Ground-state bootstrap of three coupled Kerr oscillators with two-photon driving

Bosonic modes a, b and c have, with no cut-off on the number of quanta,
  H = a†²a² + a†a + 2(a†² + a²) + b†²b² + b†b + 2(b†² + b²) + c†²c² + c†c + 2(c†² + c²) − 0.5(a†²b + b†a²) − 0.5(a†²c + c†a²).
Bound its lowest eigenvalue E₀ on both sides.

Bounds, including derived ones, are rounded outwards (lower ones down, upper ones up). Widths and growth factors come from the printed numbers.

Means are taken in a ground state, averaged over a → −a, (b, c) → (c, b) and complex conjugation, so they are real. The equations of motion are
  [a, H] = 2a†a² − a†b − a†c + 4a† + a
  [b, H] = 2b†b² − 0.5a² + 4b† + b
  [c, H] = 2c†c² − 0.5a² + 4c† + c
Stationarity, ⟨[O, H]⟩ = 0, gives
  O = b: 2⟨b†b²⟩ − 0.5⟨a²⟩ + 5⟨b⟩ = 0
  O = a²: 4⟨a†a³⟩ − 2⟨a†ab⟩ − 2⟨a†ac⟩ + 4⟨a²⟩ + 8⟨a†a⟩ − ⟨b⟩ − ⟨c⟩ + 4 = 0
  O = b²: 4⟨b†b³⟩ − ⟨a²b⟩ + 4⟨b²⟩ + 8⟨b†b⟩ + 4 = 0
  O = c²: 4⟨c†c³⟩ − ⟨a²c⟩ + 4⟨c²⟩ + 8⟨c†c⟩ + 4 = 0
  O = b†a²: 4⟨a†b†a³⟩ − 2⟨b†²a²b⟩ + 0.5⟨a†²a²⟩ − 2⟨a†b†ab⟩ − 2⟨a†c†ab⟩ − 4⟨a²b⟩ + 3⟨b†a²⟩ + 8⟨a†ab⟩ − ⟨b†b⟩ − ⟨c†b⟩ + 4⟨b⟩ = 0
No operator lowers the ground energy, so ⟨O†[H, O]⟩ ≥ 0:
  O = a: −2⟨a†²a²⟩ + ⟨b†a²⟩ + ⟨c†a²⟩ − 4⟨a²⟩ − ⟨a†a⟩ ≥ 0
  O = a†: 2⟨a†²a²⟩ − ⟨b†a²⟩ − ⟨c†a²⟩ + 4⟨a²⟩ + 5⟨a†a⟩ + 1 ≥ 0
  O = b: −2⟨b†²b²⟩ + 0.5⟨b†a²⟩ − 4⟨b²⟩ − ⟨b†b⟩ ≥ 0
  O = b†: 2⟨b†²b²⟩ − 0.5⟨b†a²⟩ + 4⟨b²⟩ + 5⟨b†b⟩ + 1 ≥ 0
  O = a†a: 2⟨b†a²⟩ + 2⟨c†a²⟩ − 8⟨a²⟩ ≥ 0
  O = a†b: 2⟨a†²b†a²b⟩ − 2⟨a†b†²ab²⟩ + 0.5⟨a†b†a³⟩ − ⟨b†²a²b⟩ − ⟨b†c†a²b⟩ + 4⟨b†a²b⟩ − 4⟨a†ab²⟩ + 4⟨a†b†ab⟩ − 2⟨b†²b²⟩ + 0.5⟨b†a²⟩ − 4⟨b²⟩ ≥ 0

By themselves, squares O†O with O above degree 2 add nothing, since their leading terms can't cancel. They count in the rows that impose both ⟨O†O⟩ ≥ 0 and ⟨O†[H, O]⟩ ≥ 0. The table has the least and greatest ⟨H⟩ that the constraints allow, for all O up to a degree, from exactly checked semidefinite duals. The width between them is relative to 0.232, the best upper bound's gain over the best coherent state, whose energy is about −8.140.

constraints | free moments | lower | upper | width | seconds
squares only | 39 | −9.037 | none | — | 0.09
both, degree 2 | 68 | −9.037 | −5.038 | 17 | 0.3
both, degree 3 | 240 | −8.423 | −7.226 | 5.2 | 10

A trial state with 18 oscillator states a mode gives E₀ ≤ −8.372. With constraints left out at degree 3, each bound's distance from the opposite end of the best interval, [−8.423, −8.372], grows by the factor in brackets:

restriction | lower | upper
O above degree 2 only annihilates | −8.975 (×12) | −6.958 (×1.2)
O above degree 2 has at most one creation operator | −8.519 (×2.9) | −7.012 (×1.2)
no O above degree 2 mixes modes | −8.498 (×2.5) | −7.120 (×1.1)
⟨O†[H, O]⟩ ≥ 0 only to degree 2, stationarity kept | −8.425 (×1.0) | −7.079 (×1.1)
⟨O†O⟩ only to degree 2 | −8.812 (×8.6) | −6.474 (×1.6)

With ⟨H⟩ at most the trial state's energy, the constraints bound other means, beside uncertified values.

mean of | certified at degree 3 | an optimum with squares only
a†a | [1.57, 1.82] | 1.51
b†b | [1.46, 1.64] | 1.39
a†²a² | [3.36, 3.81] | 3.78
a†² + a² | [−3.37, −3.14] | −3.44
a†b†ab | [2.36, 2.91] | 2.80

The best coherent state, rounded to a = 0.4 + 1.3i, b = −0.1 + 1.3i and c = −0.1 + 1.3i, gives E₀ ≤ −8.117. The ratio ⟨a†²a²⟩/⟨a†a⟩² is in [1.01, 1.55], so the quanta are bunched.